7 to 72 nucleons held together by a nuclear force without exchange

N identical fermions move in the three-dimensional continuum at zero total momentum, with H = Σpᵢ²/2m + Σv(rᵢⱼ) over all pairs and v(r) = −140 exp(−1.45r). Units are MeV and fm, with ħ²/m = 41.47. They have four spin–isospin states. Bound the bottom E of the spectrum when these hold 2 + 2 + 2 + 1, 6 + 6 + 5 + 5 or 18 + 18 + 18 + 18 particles.

Bounds are rounded outwards (lower ones down, upper ones up), with each boson energy in the summary rounded up. Gaps come from the printed numbers.

Pairs. At zero total momentum H is the sum over pairs of ap² + v with a = 82.94/N (Hall–Post), so an even pair is above that operator's lowest even level, and an odd pair above its lowest odd one (0 if there is none). Even pairs outnumber odd ones by at most Σ(column − row) over the Young diagram whose columns are the spin populations.
Stars. H is also half the sum, over each choice of a central particle, of the others moving independently around it in ap² + v with a = 41.47/(N − 1) (Lévy-Leblond). They must fill its levels by Pauli's rule. Let Fₙ be the sum of the lowest n states; labels such as 1p count the levels within a partial wave. A spin state with n particles then contributes [(N − n)Fₙ + nFₙ₋₁]/2.
Upper bounds come from determinants of oscillator orbitals, the lowest being exp(−r²/2s), filled in the order x, y, z, xx, xy, xz, yy, …. With Q quanta, their internal kinetic energy is 41.47(Q + (3/2)(N − 1))/2s, and their potential energy is a sum of Talmi integrals Iₖ, the means of v in the densities r²ᵏ exp(−r²/2s). As v is concave in r², any tangent α + λr² lies above it, and that solvable problem bounds E from the same side (envelope theory).

N = 2 + 2 + 2 + 1. At a ≈ 11.85 the even and odd levels are at least −17.82 and 0. The diagram gives 6, so on average at least 7.5 of the 21 pairs are odd, and E ≥ 13.5 × (−17.82) + 7.5 × 0 ≥ −240.6. At a ≈ 6.912 the lowest states are at or above −29.71 (1s) and −4.06 (1p ×3), so E ≥ 7.5 F₂ + 6 F₁ = 7.5 × (−33.77) + 6 × (−29.71) ≥ −431.6. The determinant has Q = 3 and ⟨H⟩ = 248.82/s + (51/4)I₀ + 6I₁ + (9/4)I₂. At s = 0.718, I₀, I₁, … ≈ −26.58, −14.15, −8.485, so ⟨H⟩ ≈ 346.55 − 442.89 and E ≤ −96.3.

N = 6 + 6 + 5 + 5. At a = 3.77 the even and odd levels are at least −43.57 and −16.18. The diagram gives −19, so at least 125 of the 231 pairs are odd, and E ≥ 106 × (−43.57) + 125 × (−16.18) ≥ −6641. At a ≈ 1.975 the lowest states are at or above −57.80 (1s), −31.38 (1p ×3), −20.36 (2s) and −13.67 (1d ×5), so E ≥ 16 F₆ + 23 F₅ + 5 F₄ = 16 × (−185.97) + 23 × (−172.30) + 5 × (−151.94) ≥ −7699. The determinant has Q = 24 and ⟨H⟩ = (460317/400)/s + (2343/32)I₀ + (781/8)I₁ + (437/16)I₂ + (157/8)I₃ + (423/32)I₄. At s = 0.227, I₀, I₁, … ≈ −51.395, −35.815, −26.770, −20.842, −16.678, so ⟨H⟩ ≈ 5070 − 8620 and E ≤ −3550. The tangent at r = 1.07 has α ≈ −52.687 and λ ≈ 20.104, so E ≤ 231α + 55.5√(1824.68λ) ≤ −1540.

N = 18 + 18 + 18 + 18. At a ≈ 1.152 the even and odd levels are at least −68.74 and −44.21. The diagram gives −504, so at least 1530 of the 2556 pairs are odd, and E ≥ 1026 × (−68.74) + 1530 × (−44.21) ≥ −138169. At a ≈ 0.5841 the lowest states are at or above −81.05 (1s), −59.48 (1p ×3), −47.85 (2s), −43.00 (1d ×5), −34.98 (2p ×3) and −29.91 (1f ×7), so E ≥ 108 F₁₈ + 36 F₁₇ = 108 × (−776.83) + 36 × (−746.92) ≥ −110787. The determinant has Q = 156 and ⟨H⟩ = (87087/16)/s + ⟨V⟩. At s = 0.09, ⟨H⟩ ≈ 60477.1 − 129281.8 and E ≤ −68804. The tangent at r = 0.785 has α ≈ −70.3801 and λ ≈ 41.4248, so E ≤ 2556α + 262.5√(5971.68λ) ≤ −49332.

Summary. The first bound puts every pair in the even level. The gap is between the best lower bound and the upper one, relative to the size of the lower bound.
N | no Pauli rule | parity | stars | upper bound | gap
2 + 2 + 2 + 1 | −374.3 | −240.6 | −431.6 | −96.3 | 60% (parity)
6 + 6 + 5 + 5 | −10065 | −6641 | −7699 | −3550 | 47% (parity)
18 + 18 + 18 + 18 | −175700 | −138169 | −110787 | −68804 | 38% (stars)
Subtracting the energy of a Gaussian state of as many bosons proves that antisymmetry costs at least −240.6 + 342.0 = 101.4 for N = 7, −6641 + 9874 = 3233 for N = 22 and −110787 + 174568 = 63781 for N = 72.